# Finding the square that refutes an approximate density matrix: one S–H σ bond and one lone pair of SH⁻ at 1.75 Å

SH⁻, with its nuclei 1.75 Å apart along z. We keep 4 electrons in 3 localized RHF/cc-pVTZ orbitals, and freeze the other 14. Filled in the mean field: 1 = s(S), 2 = σ(S–H). Empty: 3 = σ*(S–H).

H = Σ h_pq E_pq + ½ Σ (pq|rs) (E_pq E_rs − δ_qr E_ps), where E_pq = a†_p↑ a_q↑ + a†_p↓ a_q↓. It is defined by these rounded integrals, in units of 10 millihartree, with h_pq = h_qp and (pq|rs) = (qp|rs) = (rs|pq). Any others are zero.
h11 = −169, h22 = −138, h33 = −106, h12 = −18, h13 = −8, h23 = −11
(11|11) = 53, (11|22) = 33, (11|33) = 38, (22|22) = 50, (22|33) = 46, (33|33) = 47
(12|12) = 3, (13|13) = 6, (23|23) = 13
(11|12) = −1, (11|13) = −2, (11|23) = 10, (22|12) = 4, (22|13) = 6, (22|23) = −5, (33|12) = 2, (33|13) = 4, (33|23) = −3
(12|13) = 4, (12|23) = 1, (13|23) = −1

Proved bounds are rounded outwards. Means, estimates and other approximate numbers below are rounded one at a time, so a list of them can miss its exact total in the last digit, and one that shows as zero may just be small.

Several common approximations to the lowest energy E of 4 electrons aren't the energy of any state, so they can fall below E. When one does, its one- and two-electron density matrices must give a negative mean to some operator that is really nonnegative. The aim is to find a simple one, a square |A|² = A†A, since the same squares are what a rigorous lower bound would need.

## A trial state

H is small enough to diagonalize numerically, so we use the ground state and its energy to choose a short trial state, allowing up to six configurations and 20 determinants in all. For an upper bound, mix these configurations, where |↑↓2⟩ means a†_1↑ a†_2↓ a†_3↑ a†_3↓ acting on the vacuum, and so on:
φ1 = |220⟩
φ2 = |202⟩
φ3 = |↑↓2⟩ − |↓↑2⟩
φ4 = |022⟩
The determinant |220⟩ has the energy −2·169 − 2·138 + 53 + 50 + 4·33 − 2·3 = −385. By the Slater–Condon rules, the lower triangle of ⟨φi|H + 385|φj⟩ is
φ1: 0
φ2: 13, 75
φ3: 2, −28, 196
φ4: 6, 3, −18, 152
Take ψ = 50 φ1 − 9 φ2 − 2 φ3 − 2 φ4. Then ⟨ψ|H + 385|ψ⟩ = −6877 and ⟨ψ|ψ⟩ = 2593, so E ≤ −385 − 6877/2593 ≤ −387.65.

## Three approximations

For each excited configuration φk, let v be its matrix element with φ1, d its diagonal element in the matrix above, and s = ⟨φk|φk⟩. Second-order (Epstein–Nesbet) perturbation theory gives it the amplitude −v/d and lowers the energy by v²/d. Treating the excitations as independent solves each 2 × 2 problem with φ1 exactly, which lowers the energy by √((d/2s)² + v²/s) − d/2s. The coupled electron pair approximation CEPA(0) keeps the couplings between the excitations, and solves Σ_l K_kl t_l = −v_k, with K the excited configurations' block of the matrix above. Each excitation then lowers the energy by −v t. We confine all three methods to these configurations, which we picked from the single and double excitations of φ1 in the ground state.

| configuration | v | d | s | second order | independent | CEPA(0) t | −v t |
| --- | --- | --- | --- | --- | --- | --- | --- |
| φ2 | 13 | 75 | 1 | 2.25 | 2.19 | −0.187 | 2.43 |
| φ3 | 2 | 196 | 2 | 0.02 | 0.02 | −0.041 | 0.08 |
| φ4 | 6 | 152 | 1 | 0.24 | 0.24 | −0.0406 | 0.24 |

The energies are about −387.51 from second-order perturbation theory, −387.45 from independent excitations and −387.75 from CEPA(0). Diagonalizing gives E ≈ −387.66 (computed, not proved), so one of them is too low. Consider CEPA(0).

## Its density matrices

The linear equations make ⟨u|H − E₁|u⟩ stationary, for u = φ1 + Σ t φ and E₁ the energy of φ1, and its value is then Σ v t. So the method's energy is Σ w ⟨u|H|u⟩ for these unnormalized vectors u and weights w, with the amplitudes rounded:
u1 = φ1 − 0.187 φ2 − 0.041 φ3 − 0.041 φ4, with w = 1
u2 = φ1, with w = −0.040012
The last weight makes Σ w ⟨u|u⟩ = 1. With these rounded amplitudes, taking the means of all one- and two-electron operators by the same rule gives the energy −387.75 and the occupations (1.993, 1.927, 0.080), after rounding. Only φ1 has a negative weight. So a square can be negative only if it is smaller on u1 than on φ1, for their lengths.

## The search

Let P_pp = a_p↓ a_p↑ and P_pq = a_q↓ a_p↑ + a_p↓ a_q↑ remove singlet pairs, let R_pq = (√2 a_q↑ a_p↑, a_q↓ a_p↑ + a_q↑ a_p↓, √2 a_q↓ a_p↓) remove a triplet pair, and let S_pq = ½ a_p† σ a_q, with σ the Pauli matrices. Write P12 for P_pq with p = 1 and q = 2, and so on, and sum a vector's square over its components. Squares of the P and R make up the D condition, those of their adjoints the Q condition, and those of the E and S the G condition. In each of the six types P, R, P†, R†, E and S, start from an operator A that annihilates φ1, and an operator B that takes φ1, or another configuration, to the same place as A takes an excited configuration. The mean of |A + cB|² is least at c = −⟨A†B⟩/⟨B†B⟩, where it is ⟨A†A⟩ − ⟨A†B⟩²/⟨B†B⟩. To find such pairs, compute these means for every A that annihilates φ1 and every B of its type that doesn't, apart from the E_pp and S_pp.

Of the 14 pairs with |⟨A†B⟩| > 0.02 and ⟨B†B⟩ > 0.1, the table has the eight with the largest ⟨A†B⟩²/⟨B†B⟩, taking at most two of each type.

| A | B | ⟨A†A⟩ | ⟨A†B⟩ | ⟨B†B⟩ | least mean |
| --- | --- | --- | --- | --- | --- |
| P33 | P12 | 0.0400 | 0.0820 | 1.9267 | 0.0365 |
| P33 | P22 | 0.0400 | −0.1870 | 0.9617 | 0.0036 |
| P12† | P33† | 0.0067 | 0.0820 | 0.9600 | −0.0003 |
| P22† | P33† | 0.03497 | −0.18700 | 0.95999 | −0.0015 |
| E13 | E31 | 0.0067 | −0.0820 | 1.9200 | 0.0032 |
| E23 | E32 | 0.0733 | −0.3740 | 1.9200 | 0.0004 |
| S13 | S31 | 0.0050 | 0.0615 | 1.4400 | 0.0024 |
| S23 | S32 | 0.05498 | 0.28050 | 1.43998 | 0.0003 |

An operator can take part in several excitations, and then it needs a partner for each. So in each type, take up to ten operators from the leading pairs, and try every set of two to four of them that has an A and a B and is connected by means above 0.02 in size. The best set is the one whose matrix of means ⟨X†Y⟩ has the lowest eigenvalue, after a penalty for each extra operator. Of the 32 sets tried, here is the best in each type, unless it has only two operators, with the lower triangle of its matrix of means.

For removing a singlet pair:
P33: 0.0400
P11: −0.0410, 0.9950
P22: −0.1870, 0.0077, 0.9617
P12: 0.0820, 0.0153, 0.0034, 1.9267
Before rounding, its lowest eigenvalue is about −0.0015.

For moving an electron:
E23: 0.0733
E31: 0.0820, 1.9200
E32: −0.3740, 0.0000, 1.9200
Before rounding, its lowest eigenvalue is about −0.0029.

For moving an electron with a spin matrix:
S23: 0.0550
S31: −0.0615, 1.4400
S32: 0.2805, 0.0000, 1.4400
Before rounding, its lowest eigenvalue is about −0.0022.

## A negative square

Among the best sets of each type, the most negative eigenvalue is about −0.0029, and comes from moving an electron. Rounding its eigenvector gives the square
|E23 − 0.04 E31 + 0.19 E32|²
Its matrix elements ⟨u|·|u⟩ in u1 and u2 are about 0.00002 and 0.07540. With their weights these add up to about −0.00300, and exact arithmetic confirms that the sum is negative. In ψ, which is a real state, the same square has the mean 0.00019.

## Result

So it is proved that no state, pure or mixed, has these density matrices: they break the G condition. The lowest eigenvalues of the whole D, Q and G matrices, in these operators, are about −0.0015, −0.0017 and −0.0031. Imposing all three conditions and minimizing gives a lower bound of about −387.66 (computed, not proved), which rules out the approximate energy too, by 0.09.

# The same method for one S–H σ bond and one lone pair of SH⁻ at 2.85 Å

SH⁻, with its nuclei 2.85 Å apart along z. We keep 4 electrons in 3 localized RHF/cc-pVTZ orbitals, and freeze the other 14. Filled in the mean field: 1 = s(S), 2 = σ(S–H). Empty: 3 = σ*(S–H).

H = Σ h_pq E_pq + ½ Σ (pq|rs) (E_pq E_rs − δ_qr E_ps), where E_pq = a†_p↑ a_q↑ + a†_p↓ a_q↓. It is defined by these rounded integrals, in units of 10 millihartree, with h_pq = h_qp and (pq|rs) = (qp|rs) = (rs|pq). Any others are zero.
h11 = −162, h22 = −96, h33 = −105, h12 = −5, h13 = −5, h23 = −11
(11|11) = 52, (11|22) = 24, (11|33) = 40, (22|22) = 39, (22|33) = 32, (33|33) = 39
(12|12) = 2, (13|13) = 8, (23|23) = 12
(11|13) = −1, (11|23) = 12, (22|12) = 2, (22|13) = 3, (22|23) = −8, (33|12) = 1, (33|13) = 1, (33|23) = 3
(12|13) = 4, (13|23) = −1

Several common approximations to the lowest energy E of 4 electrons aren't the energy of any state, so they can fall below E.

## A trial state

H is small enough to diagonalize numerically, so we use the ground state and its energy to choose a short trial state, allowing up to six configurations and 20 determinants in all. For an upper bound, mix these configurations, where |2↑↓⟩ means a†_1↑ a†_1↓ a†_2↑ a†_3↓ acting on the vacuum, and so on:
φ1 = |220⟩
φ2 = |202⟩
φ3 = |2↑↓⟩ − |2↓↑⟩
φ4 = |022⟩
φ5 = |↑↓2⟩ − |↓↑2⟩
The determinant |220⟩ has the energy −2·162 − 2·96 + 52 + 39 + 4·24 − 2·2 = −333. By the Slater–Condon rules, the lower triangle of ⟨φi|H + 333|φj⟩ is
φ1: 0
φ2: 12, 34
φ3: 2, 24, 44
φ4: 8, 2, −8, 113
φ5: 2, −4, 4, 0, 108
Take ψ = 50 φ1 − 20 φ2 + 7 φ3 − 3 φ4 − 2 φ5. Then ⟨ψ|H + 333|ψ⟩ = −14771 and ⟨ψ|ψ⟩ = 3015, so E ≤ −333 − 14771/3015 ≤ −337.89.

## Three approximations

| configuration | v | d | s | second order | independent | CEPA(0) t | −v t |
| --- | --- | --- | --- | --- | --- | --- | --- |
| φ2 | 12 | 34 | 1 | 4.235 | 3.809 | −0.5218 | 6.262 |
| φ3 | 2 | 44 | 2 | 0.091 | 0.091 | 0.2353 | −0.471 |
| φ4 | 8 | 113 | 1 | 0.566 | 0.564 | −0.0449 | 0.359 |
| φ5 | 2 | 108 | 2 | 0.037 | 0.037 | −0.0466 | 0.093 |

The energies are about −337.93 from second-order perturbation theory, −337.50 from independent excitations and −339.24 from CEPA(0). Diagonalizing gives E ≈ −337.92 (computed, not proved), so two of them are too low. Consider CEPA(0).

## Its density matrices

The linear equations make ⟨u|H − E₁|u⟩ stationary, for u = φ1 + Σ t φ and E₁ the energy of φ1, and its value is then Σ v t. So the method's energy is Σ w ⟨u|H|u⟩ for these unnormalized vectors u and weights w, with the amplitudes rounded:
u1 = φ1 − 0.522 φ2 + 0.235 φ3 − 0.045 φ4 − 0.047 φ5, with w = 1
u2 = φ1, with w = −0.389377
With these rounded amplitudes, taking the means of all one- and two-electron operators by the same rule gives the energy −339.24 and the occupations (1.992, 1.340, 0.668), after rounding. Only φ1 has a negative weight. So a square can be negative only if it is smaller on u1 than on φ1, for their lengths.

## The search

Of the 26 pairs with |⟨A†B⟩| > 0.02 and ⟨B†B⟩ > 0.1, the table has the eight with the largest ⟨A†B⟩²/⟨B†B⟩, taking at most two of each type.

| A | B | ⟨A†A⟩ | ⟨A†B⟩ | ⟨B†B⟩ | least mean |
| --- | --- | --- | --- | --- | --- |
| P23 | P22 | 0.2294 | 0.4700 | 0.6126 | −0.1312 |
| P33 | P22 | 0.27893 | −0.52200 | 0.61265 | −0.1658 |
| R13 | R12 | 1.9795 | 0.6740 | 3.9951 | 1.8658 |
| P22† | P33† | 0.2725 | −0.5220 | 0.6106 | −0.1738 |
| P23† | P33† | 0.2209 | −0.4700 | 0.6106 | −0.1409 |
| E21 | E31 | 0.6643 | −0.2247 | 1.3317 | 0.6264 |
| E23 | E32 | 0.7703 | −1.0440 | 1.4421 | 0.0145 |
| S23 | S32 | 0.41204 | 0.78300 | 0.91593 | −0.2573 |

Of the 108 sets tried, here is the best in each type, unless it has only two operators, with the lower triangle of its matrix of means.

For removing a singlet pair:
P33: 0.2789
P23: −0.2453, 0.2294
P22: −0.5220, 0.4700, 0.6126
Before rounding, its lowest eigenvalue is about −0.1480.

For removing a triplet pair:
R13: 1.9795
R23: 0.1599, 0.0254
R12: 0.6740, −0.0663, 3.9951
Before rounding, its lowest eigenvalue is about 0.0085.

For adding a singlet pair:
P22†: 0.2725
P23†: 0.2453, 0.2209
P33†: −0.5220, −0.4700, 0.6106
Before rounding, its lowest eigenvalue is about −0.1529.

For moving an electron:
E12: 0.0129
E13: 0.0000, 0.0085
E23: 0.0000, −0.0533, 0.7703
E32: −0.0442, 0.0940, −1.0440, 1.4421
Before rounding, its lowest eigenvalue is about −0.0198.

## A negative square

Among the best sets of each type, the most negative eigenvalue is about −0.1585, and comes from moving an electron with a spin matrix. Rounding its eigenvector gives the square
|S23 − 0.73 S32|²
Its matrix elements ⟨u|·|u⟩ in u1 and u2 are about 0.06821 and 0.79935. With their weights these add up to about −0.24304, and exact arithmetic confirms that the sum is negative. In ψ, which is a real state, the same square has the mean 0.13744.

## Result

So it is proved that no state, pure or mixed, has these density matrices: they break the G condition. The lowest eigenvalues of the whole D, Q and G matrices, in these operators, are about −0.1519, −0.1547 and −0.2850. Imposing all three conditions and minimizing gives a lower bound of about −337.92 (computed, not proved), which rules out the approximate energy too, by 1.32.

# The same method for one C=C bond of allyl alcohol with the three bonds at C2 in one plane

Allyl alcohol (C₃H₆O, SMILES C=CCO, with its heavy atoms numbered from the left), with the three bonds at C2 in one plane. Bond lengths in Å: C1–C2 1.32. We keep 4 electrons in 4 localized RHF/6-31G orbitals, and freeze the other 28. Filled in the mean field: 1 = σ(C1–C2), 2 = π(C1–C2). Empty: 3 = π*(C1–C2), 4 = σ*(C1–C2).

H = Σ h_pq E_pq + ½ Σ (pq|rs) (E_pq E_rs − δ_qr E_ps), where E_pq = a†_p↑ a_q↑ + a†_p↓ a_q↓. It is defined by these rounded integrals, in units of 10 millihartree, with h_pq = h_qp and (pq|rs) = (qp|rs) = (rs|pq). Any others are zero.
h11 = −262, h22 = −180, h33 = −154, h44 = −127, h23 = 1
(11|11) = 76, (11|22) = 51, (11|33) = 52, (11|44) = 68, (22|22) = 45, (22|33) = 46, (22|44) = 50, (33|33) = 50, (33|44) = 53, (44|44) = 67
(12|12) = 6, (13|13) = 2, (14|14) = 14, (23|23) = 14, (24|24) = 3, (34|34) = 4
(11|23) = −1, (33|14) = −1, (33|23) = −1
(12|34) = 5, (13|24) = 3, (14|23) = 11

Several common approximations to the lowest energy E of 4 electrons aren't the energy of any state, so they can fall below E.

## A trial state

H is small enough to diagonalize numerically, so we use the ground state and its energy to choose a short trial state, allowing up to six configurations and 20 determinants in all. For an upper bound, mix these configurations, where |2200⟩ means a†_1↑ a†_1↓ a†_2↑ a†_2↓ acting on the vacuum, and so on:
φ1 = |2200⟩
φ2 = |2020⟩
φ3 = |↑↑↓↓⟩ − 2|↑↓↑↓⟩ + |↑↓↓↑⟩ + |↓↑↑↓⟩ − 2|↓↑↓↑⟩ + |↓↓↑↑⟩
φ4 = |0202⟩
φ5 = |2002⟩
φ6 = |0220⟩
The determinant |2200⟩ has the energy −2·262 − 2·180 + 76 + 45 + 4·51 − 2·6 = −571. By the Slater–Condon rules, the lower triangle of ⟨φi|H + 571|φj⟩ is
φ1: 0
φ2: 14, 69
φ3: 66, 36, 2184
φ4: 14, 0, 36, 263
φ5: 3, 4, −30, 6, 180
φ6: 2, 6, −30, 4, 0, 154
Take ψ = 200 φ1 − 35 φ2 − 5 φ3 − 10 φ4 − 3 φ5 − 2 φ6. Then ⟨ψ|H + 571|ψ⟩ = −204639 and ⟨ψ|ψ⟩ = 41638, so E ≤ −571 − 204639/41638 ≤ −575.91.

## Three approximations

| configuration | v | d | s | second order | independent | CEPA(0) t | −v t |
| --- | --- | --- | --- | --- | --- | --- | --- |
| φ2 | 14 | 69 | 1 | 2.841 | 2.732 | −0.1873 | 2.622 |
| φ3 | 66 | 2184 | 12 | 1.995 | 1.973 | −0.02667 | 1.760 |
| φ4 | 14 | 263 | 1 | 0.745 | 0.743 | −0.0491 | 0.687 |
| φ5 | 3 | 180 | 1 | 0.050 | 0.050 | −0.0153 | 0.046 |
| φ6 | 2 | 154 | 1 | 0.026 | 0.026 | −0.0096 | 0.019 |

The energies are about −576.66 from second-order perturbation theory, −576.52 from independent excitations and −576.13 from CEPA(0). Diagonalizing gives E ≈ −576.00 (computed, not proved), so all three are too low. Consider CEPA(0).

## Its density matrices

The linear equations make ⟨u|H − E₁|u⟩ stationary, for u = φ1 + Σ t φ and E₁ the energy of φ1, and its value is then Σ v t. So the method's energy is Σ w ⟨u|H|u⟩ for these unnormalized vectors u and weights w, with the amplitudes rounded:
u1 = φ1 − 0.187 φ2 − 0.027 φ3 − 0.049 φ4 − 0.015 φ5 − 0.01 φ6, with w = 1
u2 = φ1, with w = −0.046443
With these rounded amplitudes, taking the means of all one- and two-electron operators by the same rule gives the energy −576.13 and the occupations (1.986, 1.921, 0.079, 0.014), after rounding. Only φ1 has a negative weight. So a square can be negative only if it is smaller on u1 than on φ1, for their lengths.

## The search

Of the 20 pairs with |⟨A†B⟩| > 0.02 and ⟨B†B⟩ > 0.1, the table has the eight with the largest ⟨A†B⟩²/⟨B†B⟩, taking at most two of each type.

| A | B | ⟨A†A⟩ | ⟨A†B⟩ | ⟨B†B⟩ | least mean |
| --- | --- | --- | --- | --- | --- |
| P33 | P22 | 0.0351 | −0.1870 | 0.9561 | −0.0015 |
| P34 | P12 | 0.01312 | −0.16200 | 1.92024 | −0.0005 |
| R34 | R12 | 0.0044 | 0.1620 | 5.7257 | −0.0002 |
| P12† | P34† | 0.01312 | −0.16200 | 1.92024 | −0.0005 |
| P22† | P33† | 0.0352 | −0.1870 | 0.9562 | −0.0014 |
| E14 | E32 | 0.0179 | −0.1620 | 1.9250 | 0.0043 |
| E23 | E32 | 0.0831 | −0.3740 | 1.9250 | 0.0104 |
| S23 | S32 | 0.0535 | 0.2805 | 1.4350 | −0.0013 |

Of the 33 sets tried, here is the best in each type, unless it has only two operators, with the lower triangle of its matrix of means.

For moving an electron:
E23: 0.0831
E32: −0.3740, 1.9250
E41: −0.1620, 0.0382, 1.9902
Before rounding, its lowest eigenvalue is about −0.0015.

For moving an electron with a spin matrix:
S23: 0.0535
S32: 0.2805, 1.4350
S41: 0.0405, 0.0096, 1.4839
Before rounding, its lowest eigenvalue is about −0.0022.

## A negative square

Among the best sets of each type, the most negative eigenvalue is about −0.0022, and comes from moving an electron with a spin matrix. Rounding its eigenvector gives the square
|S23 − 0.19 S32 − 0.03 S41|²
Its matrix elements ⟨u|·|u⟩ in u1 and u2 are about 0.000354 and 0.055500. With their weights these add up to about −0.00222, and exact arithmetic confirms that the sum is negative. In ψ, which is a real state, the same square has the mean 0.00066.

## Result

So it is proved that no state, pure or mixed, has these density matrices: they break the G condition. The lowest eigenvalues of the whole D, Q and G matrices, in these operators, are about −0.0015, −0.0015 and −0.0022. Imposing all three conditions and minimizing gives a lower bound of about −576.16 (computed, not proved), which is 0.03 below the approximate energy. So these squares rule out the method's density matrices, but this bound doesn't rule out its energy.

# The same method for one C=C bond of allyl alcohol with the three bonds at C2 each 16° out of plane

Allyl alcohol (C₃H₆O, SMILES C=CCO, with its heavy atoms numbered from the left), with the three bonds at C2 each 16° out of plane. Bond lengths in Å: C1–C2 1.32. We keep 4 electrons in 4 localized RHF/6-31G orbitals, and freeze the other 28. Filled in the mean field: 1 = σ(C1–C2), 2 = π(C1–C2). Empty: 3 = π*(C1–C2), 4 = σ*(C1–C2).

H = Σ h_pq E_pq + ½ Σ (pq|rs) (E_pq E_rs − δ_qr E_ps), where E_pq = a†_p↑ a_q↑ + a†_p↓ a_q↓. It is defined by these rounded integrals, in units of 10 millihartree, with h_pq = h_qp and (pq|rs) = (qp|rs) = (rs|pq). Any others are zero.
h11 = −262, h22 = −180, h33 = −156, h44 = −127, h13 = 2, h14 = 1, h23 = 1, h24 = −3, h34 = 3
(11|11) = 76, (11|22) = 51, (11|33) = 52, (11|44) = 68, (22|22) = 45, (22|33) = 46, (22|44) = 49, (33|33) = 50, (33|44) = 52, (44|44) = 66
(12|12) = 6, (13|13) = 2, (14|14) = 14, (23|23) = 14, (24|24) = 3, (34|34) = 4
(11|12) = 1, (11|13) = −1, (11|24) = 1, (11|34) = −1, (22|23) = −1, (22|24) = 1, (22|34) = −1, (33|12) = −1, (33|23) = −1, (33|24) = 1, (33|34) = −1, (44|13) = −1, (44|14) = −1, (44|24) = 1, (44|34) = −1
(12|14) = 1, (12|23) = 2, (12|34) = 4, (13|23) = −1, (13|24) = 2, (14|23) = 11, (14|34) = −1

Several common approximations to the lowest energy E of 4 electrons aren't the energy of any state, so they can fall below E.

## A trial state

H is small enough to diagonalize numerically, so we use the ground state and its energy to choose a short trial state, allowing up to six configurations and 20 determinants in all. For an upper bound, mix these configurations, where |↑↓20⟩ means a†_1↑ a†_2↓ a†_3↑ a†_3↓ acting on the vacuum, and so on:
φ1 = |2200⟩
φ2 = |2020⟩
φ3 = |↑↑↓↓⟩ − 2|↑↓↑↓⟩ + |↑↓↓↑⟩ + |↓↑↑↓⟩ − 2|↓↑↓↑⟩ + |↓↓↑↑⟩
φ4 = |0202⟩
φ5 = |2002⟩
φ6 = |↑↓20⟩ − |↓↑20⟩
The determinant |2200⟩ has the energy −2·262 − 2·180 + 76 + 45 + 4·51 − 2·6 = −571. By the Slater–Condon rules, the lower triangle of ⟨φi|H + 571|φj⟩ is
φ1: 0
φ2: 14, 65
φ3: 66, 42, 2136
φ4: 14, 0, 42, 258
φ5: 3, 4, −24, 6, 179
φ6: 2, 0, 0, 0, 0, 208
Take ψ = 200 φ1 − 37 φ2 − 5 φ3 − 10 φ4 − 3 φ5 − 2 φ6. Then ⟨ψ|H + 571|ψ⟩ = −209504 and ⟨ψ|ψ⟩ = 41786, so E ≤ −571 − 209504/41786 ≤ −576.01.

## Three approximations

| configuration | v | d | s | second order | independent | CEPA(0) t | −v t |
| --- | --- | --- | --- | --- | --- | --- | --- |
| φ2 | 14 | 65 | 1 | 3.015 | 2.887 | −0.1976 | 2.766 |
| φ3 | 66 | 2136 | 12 | 2.039 | 2.016 | −0.0262 | 1.729 |
| φ4 | 14 | 258 | 1 | 0.760 | 0.757 | −0.04967 | 0.695 |
| φ5 | 3 | 179 | 1 | 0.050 | 0.050 | −0.0142 | 0.043 |
| φ6 | 2 | 208 | 2 | 0.019 | 0.019 | −0.0096 | 0.019 |

The energies are about −576.88 from second-order perturbation theory, −576.73 from independent excitations and −576.25 from CEPA(0). Diagonalizing gives E ≈ −576.17 (computed, not proved), so all three are too low. Consider CEPA(0).

## Its density matrices

The linear equations make ⟨u|H − E₁|u⟩ stationary, for u = φ1 + Σ t φ and E₁ the energy of φ1, and its value is then Σ v t. So the method's energy is Σ w ⟨u|H|u⟩ for these unnormalized vectors u and weights w, with the amplitudes rounded:
u1 = φ1 − 0.198 φ2 − 0.026 φ3 − 0.05 φ4 − 0.014 φ5 − 0.01 φ6, with w = 1
u2 = φ1, with w = −0.050212
With these rounded amplitudes, taking the means of all one- and two-electron operators by the same rule gives the energy −576.25 and the occupations (1.987, 1.913, 0.087, 0.014), after rounding. Only φ1 has a negative weight. So a square can be negative only if it is smaller on u1 than on φ1, for their lengths.

## The search

Of the 20 pairs with |⟨A†B⟩| > 0.02 and ⟨B†B⟩ > 0.1, the table has the eight with the largest ⟨A†B⟩²/⟨B†B⟩, taking at most two of each type.

| A | B | ⟨A†A⟩ | ⟨A†B⟩ | ⟨B†B⟩ | least mean |
| --- | --- | --- | --- | --- | --- |
| P33 | P22 | 0.0394 | −0.1980 | 0.9523 | −0.0018 |
| P34 | P12 | 0.01217 | −0.15600 | 1.91214 | −0.0006 |
| R34 | R12 | 0.0041 | 0.1560 | 5.7028 | −0.0002 |
| P12† | P34† | 0.01257 | −0.15600 | 1.91174 | −0.0002 |
| P22† | P33† | 0.0394 | −0.1980 | 0.9525 | −0.0018 |
| E14 | E32 | 0.0172 | −0.1560 | 1.9167 | 0.0045 |
| E23 | E32 | 0.0908 | −0.3960 | 1.9167 | 0.0090 |
| S23 | S32 | 0.0600 | 0.2970 | 1.4294 | −0.0017 |

Of the 33 sets tried, here is the best in each type, unless it has only two operators, with the lower triangle of its matrix of means.

For moving an electron:
E23: 0.0908
E32: −0.3960, 1.9167
E41: −0.1560, 0.0387, 1.9904
Before rounding, its lowest eigenvalue is about −0.0020.

For moving an electron with a spin matrix:
S23: 0.0600
S32: 0.2970, 1.4294
S41: 0.0390, 0.0097, 1.4847
Before rounding, its lowest eigenvalue is about −0.0025.

## A negative square

Among the best sets of each type, the most negative eigenvalue is about −0.0025, and comes from moving an electron with a spin matrix. Rounding its eigenvector gives the square
|S23 − 0.21 S32 − 0.02 S41|²
Its matrix elements ⟨u|·|u⟩ in u1 and u2 are about 0.000735 and 0.066750. With their weights these add up to about −0.00262, and exact arithmetic confirms that the sum is negative. In ψ, which is a real state, the same square has the mean 0.00137.

## Result

So it is proved that no state, pure or mixed, has these density matrices: they break the G condition. The lowest eigenvalues of the whole D, Q and G matrices, in these operators, are about −0.0019, −0.0019 and −0.0027. Imposing all three conditions and minimizing gives a lower bound of about −576.31 (computed, not proved), which is 0.06 below the approximate energy. So these squares rule out the method's density matrices, but this bound doesn't rule out its energy.

# The same method for one C=C bond of allyl alcohol with the three bonds at C2 each 24° out of plane

Allyl alcohol (C₃H₆O, SMILES C=CCO, with its heavy atoms numbered from the left), with the three bonds at C2 each 24° out of plane. Bond lengths in Å: C1–C2 1.32. We keep 4 electrons in 4 localized RHF/6-31G orbitals, and freeze the other 28. Filled in the mean field: 1 = σ(C1–C2), 2 = π(C1–C2). Empty: 3 = π*(C1–C2), 4 = σ*(C1–C2).

H = Σ h_pq E_pq + ½ Σ (pq|rs) (E_pq E_rs − δ_qr E_ps), where E_pq = a†_p↑ a_q↑ + a†_p↓ a_q↓. It is defined by these rounded integrals, in units of 10 millihartree, with h_pq = h_qp and (pq|rs) = (qp|rs) = (rs|pq). Any others are zero.
h11 = −262, h22 = −180, h33 = −157, h44 = −127, h12 = −1, h13 = 2, h14 = 2, h23 = 1, h24 = −4, h34 = 4
(11|11) = 76, (11|22) = 50, (11|33) = 52, (11|44) = 68, (22|22) = 45, (22|33) = 46, (22|44) = 49, (33|33) = 50, (33|44) = 52, (44|44) = 65
(12|12) = 6, (13|13) = 2, (14|14) = 14, (23|23) = 15, (24|24) = 3, (34|34) = 4
(11|12) = 1, (11|13) = −1, (11|23) = 1, (11|24) = 2, (11|34) = −1, (22|13) = 1, (22|14) = −1, (22|23) = −2, (22|24) = 1, (22|34) = −1, (33|24) = 1, (33|34) = −1, (44|12) = 1, (44|13) = −1, (44|14) = −1, (44|24) = 1, (44|34) = −1
(12|14) = 1, (12|23) = 2, (12|34) = 4, (13|14) = −1, (13|23) = −1, (13|24) = 2, (14|23) = 11, (14|24) = 1, (14|34) = −1, (23|24) = 1

Several common approximations to the lowest energy E of 4 electrons aren't the energy of any state, so they can fall below E.

## A trial state

H is small enough to diagonalize numerically, so we use the ground state and its energy to choose a short trial state, allowing up to six configurations and 20 determinants in all. For an upper bound, mix these configurations, where |↑2↓0⟩ means a†_1↑ a†_2↑ a†_2↓ a†_3↓ acting on the vacuum, and so on:
φ1 = |2200⟩
φ2 = |2020⟩
φ3 = |↑↑↓↓⟩ − 2|↑↓↑↓⟩ + |↑↓↓↑⟩ + |↓↑↑↓⟩ − 2|↓↑↓↑⟩ + |↓↓↑↑⟩
φ4 = |0202⟩
φ5 = |↑2↓0⟩ − |↓2↑0⟩
φ6 = |2002⟩
The determinant |2200⟩ has the energy −2·262 − 2·180 + 76 + 45 + 4·50 − 2·6 = −575. By the Slater–Condon rules, the lower triangle of ⟨φi|H + 575|φj⟩ is
φ1: 0
φ2: 15, 67
φ3: 66, 42, 2166
φ4: 14, 0, 42, 261
φ5: 2, −4, −6, −2, 132
φ6: 3, 4, −24, 6, 0, 182
Take ψ = 200 φ1 − 39 φ2 − 5 φ3 − 10 φ4 − 4 φ5 − 3 φ6. Then ⟨ψ|H + 575|ψ⟩ = −223385 and ⟨ψ|ψ⟩ = 41962, so E ≤ −575 − 223385/41962 ≤ −580.32.

## Three approximations

| configuration | v | d | s | second order | independent | CEPA(0) t | −v t |
| --- | --- | --- | --- | --- | --- | --- | --- |
| φ2 | 15 | 67 | 1 | 3.358 | 3.205 | −0.20836 | 3.125 |
| φ3 | 66 | 2166 | 12 | 2.011 | 1.989 | −0.0257 | 1.696 |
| φ4 | 14 | 261 | 1 | 0.751 | 0.749 | −0.04937 | 0.691 |
| φ5 | 2 | 132 | 2 | 0.030 | 0.030 | −0.0234 | 0.047 |
| φ6 | 3 | 182 | 1 | 0.049 | 0.049 | −0.0137 | 0.041 |

The energies are about −581.20 from second-order perturbation theory, −581.02 from independent excitations and −580.60 from CEPA(0). Diagonalizing gives E ≈ −580.48 (computed, not proved), so all three are too low. Consider CEPA(0).

## Its density matrices

The linear equations make ⟨u|H − E₁|u⟩ stationary, for u = φ1 + Σ t φ and E₁ the energy of φ1, and its value is then Σ v t. So the method's energy is Σ w ⟨u|H|u⟩ for these unnormalized vectors u and weights w, with the amplitudes rounded:
u1 = φ1 − 0.208 φ2 − 0.026 φ3 − 0.049 φ4 − 0.023 φ5 − 0.014 φ6, with w = 1
u2 = φ1, with w = −0.055031
With these rounded amplitudes, taking the means of all one- and two-electron operators by the same rule gives the energy −580.60 and the occupations (1.986, 1.905, 0.096, 0.013), after rounding. Only φ1 has a negative weight. So a square can be negative only if it is smaller on u1 than on φ1, for their lengths.

## The search

Of the 30 pairs with |⟨A†B⟩| > 0.02 and ⟨B†B⟩ > 0.1, the table has the eight with the largest ⟨A†B⟩²/⟨B†B⟩, taking at most two of each type.

| A | B | ⟨A†A⟩ | ⟨A†B⟩ | ⟨B†B⟩ | least mean |
| --- | --- | --- | --- | --- | --- |
| P33 | P22 | 0.04326 | −0.20800 | 0.94843 | −0.0024 |
| P34 | P12 | 0.0122 | −0.1560 | 1.9032 | −0.0006 |
| R34 | R12 | 0.0041 | 0.1560 | 5.6770 | −0.0002 |
| P12† | P34† | 0.0122 | −0.1560 | 1.9032 | −0.0006 |
| P22† | P33† | 0.0435 | −0.2080 | 0.9476 | −0.0022 |
| E14 | E32 | 0.0170 | −0.1560 | 1.9080 | 0.0042 |
| E23 | E32 | 0.0987 | −0.4160 | 1.9080 | 0.0080 |
| S23 | S32 | 0.0659 | 0.3120 | 1.4229 | −0.0025 |

Of the 78 sets tried, here is the best in each type, unless it has only two operators, with the lower triangle of its matrix of means.

For moving an electron:
E23: 0.0987
E32: −0.4160, 1.9080
E41: −0.1560, 0.0401, 1.9897
Before rounding, its lowest eigenvalue is about −0.0028.

For moving an electron with a spin matrix:
S23: 0.0659
S32: 0.3120, 1.4229
S41: 0.0390, 0.0100, 1.4842
Before rounding, its lowest eigenvalue is about −0.0033.

## A negative square

Among the best sets of each type, the most negative eigenvalue is about −0.0033, and comes from moving an electron with a spin matrix. Rounding its eigenvector gives the square
|S23 − 0.22 S32 − 0.02 S41|²
Its matrix elements ⟨u|·|u⟩ in u1 and u2 are about 0.00065 and 0.07320. With their weights these add up to about −0.00338, and exact arithmetic confirms that the sum is negative. In ψ, which is a real state, the same square has the mean 0.00127.

## Result

So it is proved that no state, pure or mixed, has these density matrices: they break the G condition. The lowest eigenvalues of the whole D, Q and G matrices, in these operators, are about −0.0023, −0.0023 and −0.0033. Imposing all three conditions and minimizing gives a lower bound of about −580.63 (computed, not proved), which is 0.03 below the approximate energy. So these squares rule out the method's density matrices, but this bound doesn't rule out its energy.